Ground-state bootstrap of a double well coupled to two harmonic modes

On the whole of ℝ³, with ħ = 1, H = p_x² + 0.5p_y² + 0.5p_z² + V and
  V = 0.25(x² − 1)² + 3y² + 0.25x²y² + 0.25(z − x²/2)².
Bound the ground energy E₀ on both sides.

Bounds, including derived ones, are rounded outwards (lower ones down, upper ones up). Widths, growth factors and percentages come from the printed numbers, and keep two significant digits.

Expanded, V = 0.3125x⁴ + 0.25x²y² − 0.25x²z − 0.5x² + 3y² + 0.25z² + 0.25. The ground state is invariant under y → −y and x → −x. The partial derivatives of V are
  V_x = 1.25x³ + 0.5xy² − 0.5xz − x
  V_y = 0.5x²y + 6y
  V_z = −0.25x² + 0.5z
Stationarity, ⟨[H, O]⟩ = 0, gives
  O = xp_x: ⟨p_x²⟩ = 0.625⟨x⁴⟩ + 0.25⟨x²y²⟩ − 0.25⟨x²z⟩ − 0.5⟨x²⟩
  O = yp_y: ⟨p_y²⟩ = 0.5⟨x²y²⟩ + 6⟨y²⟩
  O = zp_z: ⟨p_z²⟩ = −0.25⟨x²z⟩ + 0.5⟨z²⟩
  O = p_z: −0.25⟨x²⟩ + 0.5⟨z⟩ = 0
So E₀ = ⟨ε⟩, with ε = 0.9375x⁴ + 0.75x²y² − 0.625x²z − x² + 6y² + 0.5z² + 0.25.

Every state has ⟨O†O⟩ ≥ 0, and the ground state also has ⟨O†[H, O]⟩ ≥ 0, as O cannot lower its energy. For O = ∂_x + W, with a polynomial W, these are ⟨P⟩ ≥ 0 and ⟨N⟩ ≥ 0, where
  P = 0.5xV_x + W² − W_x, N = ½V_xx − 2WV_x + W_x² + 0.5W_y² + 0.5W_z², and likewise in the other variables, with their own ⟨p²⟩ from above as the first term of P.

From below:
  O = ∂_x + 0.38x: P₁ = 0.625x⁴ + 0.25x²y² − 0.25x²z − 0.3556x² − 0.38
  O = ∂_y + 2.4y: P₂ = 0.5x²y² + 11.76y² − 2.4
  O = ∂_z + 0.69z − 0.35x²: P₃ = 0.1225x⁴ − 0.733x²z + 0.9761z² − 0.69
  ε − P₁ − 0.5P₂ − 0.5P₃ = 0.25125x⁴ + 0.25x²y² − 0.0085x²z − 0.6444x² + 0.12y² + 0.01195z² + 2.175
This equals 1.74 + 0.12y² + 0.25x²y² + vᵀGv, where the positive pivots of G's Gaussian elimination show that it is a sum of squares:
  v = (z, x², 1), G = [0.01195, −0.00425, 0; −0.00425, 0.25125, −0.3222; 0, −0.3222, 0.435], pivots ≈ 0.012, 0.25, 0.019
Hence E₀ ≥ 1.74.

From above:
  O = ∂_x + 1.7x: N₄ = −4.25x⁴ − 1.7x²y² + 1.7x²z + 5.275x² + 0.25y² − 0.25z + 2.39
  O = ∂_y + 2.6y: N₅ = −2.6x²y² + 0.25x² − 31.2y² + 6.38
  O = ∂_z + 0.7z: N₆ = 0.35x²z − 0.7z² + 0.495
  −ε − 0.245N₄ − 0.195N₅ − 0.725N₆ + 0.019V_z = 0.10375x⁴ + 0.1735x²y² − 0.04525x²z − 0.345875x² + 0.02275y² + 0.0075z² + 0.07075z − 2.438525
This equals −2.75 + 0.02275y² + 0.1735x²y² + vᵀGv:
  v = (z, x², 1), G = [0.0075, −0.022625, 0.035375; −0.022625, 0.10375, −0.1729375; 0.035375, −0.1729375, 0.311475], pivots ≈ 0.0075, 0.035, 0.021
Hence E₀ ≤ 2.75.

Give weight 1 to x and y and weight 2 to z and each momentum. Both conditions, for all O up to a total weight, and stationarity, for products of two such O, form a semidefinite program in the moments. Its least and greatest ⟨H⟩ bound E₀, and its duals are checked exactly. The width between the bounds is relative to the zero-point energy, E₀ − min V ≈ 2.25.

constraints | free moments | lower | upper | width | seconds
⟨V⟩ with position moments only | 9 | 0 | none | — | 0.08
weight 2, without ⟨O†[H, O]⟩ ≥ 0 | 8 | 1.79 | none | — | 0.1
weight 2 (10 operators) | 8 | 1.79 | 2.72 | 0.41 | 0.2
weight 3 (22 operators) | 21 | 2.2375 | 2.326 | 0.039 | 0.3
weight 4 (49 operators) | 41 | 2.245149 | 2.245241 | 4.1×10⁻⁵ | 0.8
weight 5 (91 operators) | 84 | 2.24516200 | 2.24516250 | 2.2×10⁻⁷ | 4

Trial states give E₀ ≤ 2.2532 (Hartree product) and E₀ ≤ 2.24516224 (24 oscillator states a variable). The bootstrap's upper bound passes the first at weight 4.

With constraints left out at weight 4, each bound's distance from the opposite end of the best interval, [2.24516200, 2.24516224], grows by the factor in brackets:

restriction | lower | upper
momenta appear in no product | 2.231 (×1100) | 2.62 (×4700)
no O above weight 2 mixes variables | 2.2374 (×590) | 2.269 (×300)
⟨O†[H, O]⟩ ≥ 0 only to weight 3, stationarity kept | 2.2434 (×130) | 2.322 (×970)
no O of weight 4 acts on y | 2.245074 (×6.7) | 2.2464 (×16)
no O of weight 4 acts on z | 2.24501 (×11) | 2.2516 (×81)

The same constraints bound other means. The further columns are uncertified.

mean of | certified at weight 4 | a loose optimum at weight 2, without ⟨O†[H, O]⟩ ≥ 0 | Hartree product state
z | [0.35155, 0.35166] | 0.65 | 0.35
x² | [0.70311, 0.70331] | 1.297 | 0.69
y² | [0.19855, 0.19857] | 0.20 | 0.20
z² | [0.84918, 0.84925] | 1.13 | 0.83
x²y² | [0.13634, 0.13638] | 0 within 10⁻⁴ | 0.14
y²z² | [0.16823, 0.16825] | not fixed | 0.16
x²z² | [0.65243, 0.65264] | not fixed | 0.57
x⁴ | [1.25211, 1.25240] | 1.683 | 1.21
p_x² | [0.38757, 0.38766] | 0.19 | 0.39

The loose optimum has ⟨x⁴⟩/⟨x²⟩² = 1.00, as if |x| took a single value, while the true ratio is in [2.531, 2.534]. A Gaussian with variances 0.62, 0.2 and 0.71, centred at (0, 0, 0.31), gives E₀ ≤ 2.2892, above the best upper bound by 2.0% of the zero-point energy. The harmonic approximation min V + ½Σω, with min V ≈ 0 and ω ≈ 0.63, 2.26, 2.55, gives 2.72, which is provably too high.